Klein–Gordon levels of a spinless particle in the Yukawa potential, from both sides

In the continuum in three dimensions (ħ = c = 1, unit mass), (E − V)²ψ = (1 − ∇²)ψ with V = −0.35e^(−0.06r)/r. The less singular solution is taken at r = 0. Bound the lowest positive E for ℓ = 0 and ℓ = 1. Errors are relative to the binding energy 1 − E.

Bounds are rounded outwards (lower ones down, upper ones up). Errors come from the printed numbers.

In each sector, and for any φ(r), completing a square gives 1 − ∇² ≥ M = 1 + φ′ + (2ℓ + 2)φ/r − φ². A solution needs (E − V)² ≥ M somewhere, and V ≤ 0, so E ≥ inf L with L = V + √M. From above, a trial energy E < 1 is at or above the level once ⟨(E − V)²⟩ ≥ 1 + ⟨p²⟩ in some state, so any reduced radial function u gives E ≤ ⟨V⟩ + √(1 + ⟨p²⟩ − ⟨V²⟩ + ⟨V⟩²). From a simple start, and with coefficients from convex optimization, each step adds the term that does best and can be rounded and proved in interval arithmetic, with near ties going to the shorter formula. A few of the others, picked by rank, are compared with it, using unrounded and uncertified optima. The tables give L at a few radii, the lower bound's error, and the time to round and prove it. Errors are measured from the middle of a validated node count's interval.

Take ℓ = 0. As V ≥ −0.35/r, N = ½ + √(0.25 − 0.1225) ≈ 0.857071 gives E ≥ N/√(N² + 0.1225) ≥ 0.9257 (35%).
1. With φ = 0.2/r + 0.353, M = 0.16/r² + 0.5648/r + 0.875391 and L ≥ 0.9353, tightest at r ≈ 1.0 and ∞.
2. Adding r/(10 + r) removes 88% of the error. That gain would be 96% as large with e^(−0.1r) and 39% with e^(−0.5r). With φ = 0.143/r + 0.384 − 0.054r/(10 + r), M = 0.122551/r² + 0.658176/r + 0.852544 − 0.146556/(10 + r) + 0.041472r/(10 + r) + 0.054r/(10 + r)² − 0.002916r²/(10 + r)² and L ≥ 0.9437, tightest at r ≈ 2.0.
3. Adding e^(−0.2r) removes 98% of the error. That gain would be 99.6% as large with r e^(−0.1r) and 50% with 1/(1 + r). With φ = 0.14293/r + 0.4104 − 0.08273r/(10 + r) − 0.03292e^(−0.2r), φ′ + 2φ/r = 0.14293/r² + 0.8208/r − 0.16546(15 + r)/(10 + r)² + 0.006584(r − 10)e^(−0.2r)/r and L ≥ 0.94479, tightest at r ≈ 1.2, 4.9 and ∞.
4. Adding r/√(25 + r²) removes 46% of the error. That gain would be 74% as large with r e^(−r) and 29% with r/(0.1 + r). With φ = 0.14293/r + 0.424 − 0.095r/(10 + r) − 0.04675e^(−0.2r) − 0.006215r/√(25 + r²), φ′ + 2φ/r = 0.14293/r² + 0.848/r − 0.19(15 + r)/(10 + r)² + 0.00935(r − 10)e^(−0.2r)/r − 0.006215(75 + 2r²)/(25 + r²)^(3/2) and L ≥ 0.944799, tightest at r ≈ 1.6 and 5.8.
A node count gives 0.94480956 < E < 0.94480957.
step | L(0.3) | L(1.3) | L(3) | L(5.7) | L(10) | error | time
1 | 0.9839 | 0.9361 | 0.9425 | 0.9460 | 0.9470 | 17% | 30 ms
2 | 0.9506 | 0.9441 | 0.9440 | 0.9455 | 0.9470 | 2.0% | 0.1 s
3 | 0.944944 | 0.944791 | 0.944801 | 0.944795 | 0.944961 | 0.035% | 0.3 s
4 | 0.944811 | 0.944800 | 0.944806 | 0.944800 | 0.944929 | 0.019% | 0.4 s
u = r e^(−0.42r) has ⟨p²⟩ = 0.1764, ⟨V⟩ = −2401/18750 ≈ −0.12805 and ⟨V²⟩ = 0.03781575, so the root is about 1.07470 and E ≤ 0.9467 (3.4%). u = r^0.85 e^(−0.369r) has ⟨p²⟩ ≈ 0.19451571, ⟨V⟩ ≈ −0.13303514 and ⟨V²⟩ ≈ 0.05045453, so the root is about 1.07784949 and E ≤ 0.9448144 (0.0088%). The Schrödinger level, near 0.95730 with its rest mass, is too high by about 23%.

Take ℓ = 1. As V ≥ −0.35/r, N = ½ + √(2.25 − 0.1225) ≈ 1.95860 gives E ≥ N/√(N² + 0.1225) ≥ 0.9844 (823%).
1. With φ = 0.8/r + 0.09, M = 1.76/r² + 0.216/r + 0.9919 and L ≥ 0.99586, tightest at r ≈ 8.0 and ∞.
2. Adding r/(50 + r) removes 99% of the error. That gain would be 99% as large with e^(−0.02r). With φ = 0.0415/r + 0.1764 − 0.1573r/(50 + r), M = 0.12277775/r² + 0.6909588/r + 0.96888304 − 0.7734441/(50 + r) + 0.05549544r/(50 + r) + 0.1573r/(50 + r)² − 0.02474329r²/(50 + r)² and L ≥ 0.998295, tightest at r ≈ 10 and 33.
3. Adding r e^(−0.1r) removes 82% of the error. That gain would be 89% as large with e^(−0.2r). With φ = 0.042/r + 0.1743 − 0.15366r/(50 + r) + 0.000325r e^(−0.1r), φ′ + 4φ/r = 0.126/r² + 0.6972/r − 0.30732(125 + 2r)/(50 + r)² + 0.0000325(50 − r)e^(−0.1r) and L ≥ 0.9983067, tightest at r ≈ 12 and 26.
A node count gives 0.99830926 < E < 0.99830927.
step | L(4) | L(9.7) | L(17) | L(29) | L(50) | error | time
1 | 1.00630 | 0.99614 | 0.99791 | 0.99860 | 0.99811 | 145% | 40 ms
2 | 0.998486 | 0.998296 | 0.998306 | 0.998298 | 0.998333 | 0.84% | 0.1 s
3 | 0.9983080 | 0.9983071 | 0.9983072 | 0.9983071 | 0.9983473 | 0.15% | 0.2 s
u = r² e^(−0.14r) has ⟨p²⟩ = 0.0196, ⟨V⟩ = −117649/10440125 ≈ −0.0112689 and ⟨V²⟩ ≈ 0.0002745, so the root is about 1.0096794 and E ≤ 0.99842 (6.5%). u = r^1.72 e^(−0.119r) has ⟨p²⟩ ≈ 0.0193006, ⟨V⟩ ≈ −0.0111740 and ⟨V²⟩ ≈ 0.0003053, so the root is about 1.0095148 and E ≤ 0.998341 (1.9%).

Without the node counts, the best bounds above put the step from one of these levels to the next between 0.053492 and 0.053542.